Exact dimer ground states of the spin-(2, 2, 3/2) diamond chain

Each cell n ∈ ℤ has spins aₙ, bₙ and cₙ of lengths 2, 2 and 3/2 (ħ = 1), in that order. With Tₙ = aₙ + bₙ,

H = D + λV, D = Σₙ 0.5 Tₙ², V = Σₙ [cₙ·Tₙ₊₁ + cₙ·Tₙ].

Singlets on these dimers have energy 0. Bracket the range −λ₋ ≤ λ ≤ λ₊ in which no state is lower.

If C is a spin, or a sum of spins, outside a dimer of total spin T, and has length at most ℓ, then −r T²/2 ≤ C·T ≤ ℓ T²/2, with r = 1 for ℓ = ½ and ℓ + 1 otherwise, the triplet being the worst case. H ≥ 0 as long as each dimer's term in D pays for its terms in λV.

For λ > 0, the terms of V, grouped by dimer, obey (cₙ₋₁ + cₙ)·Tₙ ≥ −4 Tₙ²/2, so λ₊ ≥ 1/4.

Any state with ⟨λV⟩ < 0 wins once |λ| > ⟨D⟩/|⟨V⟩|. Trial states that gained little or nothing are left out. As a product state that repeats every two cells, couple a₁ with b₁ to a singlet, so that ⟨a₁·b₁⟩ = −6; couple a₂ with c₁ to total spin ½, pointing up, so that ⟨c₁·a₂⟩ = −9/2, ⟨aᶻ₂⟩ = 1 and ⟨cᶻ₁⟩ = −1/2; likewise b₂ with c₂, pointing down. Per cell this has ⟨D⟩ = 5/2 and ⟨V⟩ = −4, so λ₊ ≤ 5/8 ≈ 0.6250. The best state of a finite run, with singlets and unpolarized lone spins elsewhere, gives λ₊ ≤ 2/5 on a₁b₁c₁ (total spin ½) and 1/4 on c₁…c₂ (2). So λ₊ = 1/4 exactly. The upper bound comes from the finite run c₁…c₂, by a separate certificate that is not printed.

For λ < 0, the terms of −V, grouped by dimer, obey −(cₙ₋₁ + cₙ)·Tₙ ≥ −3 Tₙ²/2, so λ₋ ≥ 1/3.

As a product state that repeats every cell, point a₁, b₁, c₁ up. Per cell this has ⟨D⟩ = 10 and ⟨V⟩ = 12, so λ₋ ≤ 5/6 ≈ 0.8333. Finite runs give λ₋ ≤ 2/3 on a₁b₁c₁ (total spin 5/2) and 1/3 on c₁…c₂ (4). So λ₋ = 1/3 exactly. The upper bound comes from the finite run c₁…c₂, by a separate certificate that is not printed.